A copper complex with 14 nuclei, in a field

An electron spin 1/2 has H = 90 Sᶻ + Σ A S·I (model values, MHz) with 1 × ⁶³Cu (I = 3/2, A = 40), 8 × ³¹P (I = 1/2, A = 20), 4 × ³¹P (I = 1/2, A = 15) and 1 × ¹H (I = 1/2, A = 8). Bound the lowest energy E at M = Sᶻ + Σ Iᶻ = −7/2, −1/2 and 11/2.

Bounds are rounded outwards (lower ones down, upper ones up), and the pieces' minima and the coefficients in Hψ/ψ are rounded down. Gains and percentages come from the printed bounds.

A star of bonds has no sign problem, so by Perron–Frobenius each group's total spin K is maximal in the lowest state, K = (3/2, 4, 2, 1/2). Give each a piece A S·K + βSᶻ − μm, with m = Sᶻ + Kᶻ. These sum to H − μM if Σβ = 90 + 3μ, and then E ≥ μM + the sum of their minima. Their lower Breit–Rabi levels are −A/4 − μm − ½√(A²(K+½)² + 2Aβm + β²), or AK/2 ± β/2 − μm in the stretched states m = ±(K+½). With μ = 0, β = (54, 7, 18, 11) gives E ≥ −68.387 − 52.773 − 28.951 − 8.801 = −158.912 at every M.

Barta's bound is E ≥ min Hψ/ψ for any ψ > 0, with the off-diagonal elements made negative. View a group as 2K qubits with n up, and take ψ = Π zⁿ. To the diagonal energy, flip-flops add −Σ|A|z(2K − n)/2 with the electron up, and −Σ|A|n/(2z) with it down.

M = −7/2. The basis state Sᶻ = −1/2, Kᶻ = (3/2, −2, −2, −1/2) gives E ≤ −(90 + 40×3/2 − 20×2 − 15×2 − 8×1/2)/2 = −38. With μ = −4.6 the minima are:
  A = 40, β = 18, at m = 0: −10 − ½√(80² + 18²) ≥ −51.000
  A = 20, β = 37, at m = −5/2: −5 − 11.5 − ½√(90² − 3700 + 37²) ≥ −54.477
  A = 15, β = 21.2, at m = −3/2: −3.75 − 6.9 − ½√(37.5² − 954 + 21.2²) ≥ −25.665
  A = 8, β = 0, at m = 0: −2 − ½√(8² + 0²) ≥ −6.000
So E ≥ −51.000 − 54.477 − 25.665 − 6.000 + 16.1 = −121.042. With z = (1.1, 0.54, 0.36, 1), Hψ/ψ is at least:
  electron up, Σn = 4: −166 + 42n₁ + 15.4n₂ + 10.2n₃ + 8n₄, least at (0, 0, 3, 1): −127.4
  electron down, Σn = 5: 42 − 38.182n₁ − 28.519n₂ − 28.334n₃ − 8n₄, least at (3, 2, 0, 0): −129.584
So E ≥ −129.584 by Barta. Diagonalizing 55 states certifies [−94.159, −94.158], with ⟨Kᶻ⟩ ≈ (−0.15, −1.70, −1.16, −0.42).

M = −1/2. The basis state Sᶻ = −1/2, Kᶻ = (3/2, 1, −2, −1/2) gives E ≤ −(90 + 40×3/2 + 20×1 − 15×2 − 8×1/2)/2 = −68. With μ = −4 the minima are:
  A = 40, β = 17, at m = 0: −10 − ½√(80² + 17²) ≥ −50.894
  A = 20, β = 39, at m = −1/2: −5 − 2 − ½√(90² − 780 + 39²) ≥ −54.014
  A = 15, β = 19, at m = −1/2: −3.75 − 2 − ½√(37.5² − 285 + 19²) ≥ −25.000
  A = 8, β = 3, at m = 0: −2 − ½√(8² + 3²) ≥ −6.273
So E ≥ −50.894 − 54.014 − 25.000 − 6.273 + 2 = −134.181. With z = (1.4, 1.3, 1, 1), Hψ/ψ is at least:
  electron up, Σn = 7: −264 + 48n₁ + 23n₂ + 15n₃ + 8n₄, least at (0, 2, 4, 1): −150
  electron down, Σn = 8: 42 − 34.286n₁ − 17.693n₂ − 15n₃ − 8n₄, least at (3, 5, 0, 0): −149.323
So E ≥ −150 by Barta. Diagonalizing 79 states certifies [−109.667, −109.666], with ⟨Kᶻ⟩ ≈ (0.46, 0.03, −0.42, −0.34).

M = 11/2. The basis state Sᶻ = −1/2, Kᶻ = (3/2, 4, 1, −1/2) gives E ≤ −(90 + 40×3/2 + 20×4 + 15×1 − 8×1/2)/2 = −120.5. With μ = −2.7 the minima are:
  A = 40, β = 27.9, at m = 1: −10 + 2.7 − ½√(80² + 2232 + 27.9²) ≥ −55.804
  A = 20, β = 29, at m = 5/2: −5 + 6.75 − ½√(90² + 2900 + 29²) ≥ −52.659
  A = 15, β = 17, at m = 3/2: −3.75 + 4.05 − ½√(37.5² + 765 + 17²) ≥ −24.501
  A = 8, β = 8, at m = 0: −2 − ½√(8² + 8²) ≥ −7.657
So E ≥ −55.804 − 52.659 − 24.501 − 7.657 − 14.85 = −155.471. With z = (3.673, 8.346, 11.46, 1), Hψ/ψ is at least:
  electron up, Σn = 13: −1277.86 + 93.46n₁ + 93.46n₂ + 93.45n₃ + 8n₄, least at (3, 5, 4, 1): −148.38
  electron down, Σn = 14: 42 − 25.446n₁ − 11.199n₂ − 8.155n₃ − 8n₄, least at (3, 8, 3, 0): −148.395
So E ≥ −148.395 by Barta. Diagonalizing 25 states certifies [−134.099, −134.098], with ⟨Kᶻ⟩ ≈ (1.31, 3.25, 1.46, −0.09).

Each bound's distance from the upper end of E's enclosure, relative to that end's gain below the basis state. The last two bounds optimize a log ψ that is quadratic in the n's:
M | gain | pieces | Barta | quadratic, lower | quadratic, upper
−7/2 | 56.158 | 48% | 63% | −94.48 (0.57%) | −94.157 (<0.01%)
−1/2 | 41.666 | 59% | 96.8% | −110.66 (2.4%) | −109.657 (0.022%)
11/2 | 13.598 | 157% | 105% | −135.11 (7.4%) | −134.067 (0.23%)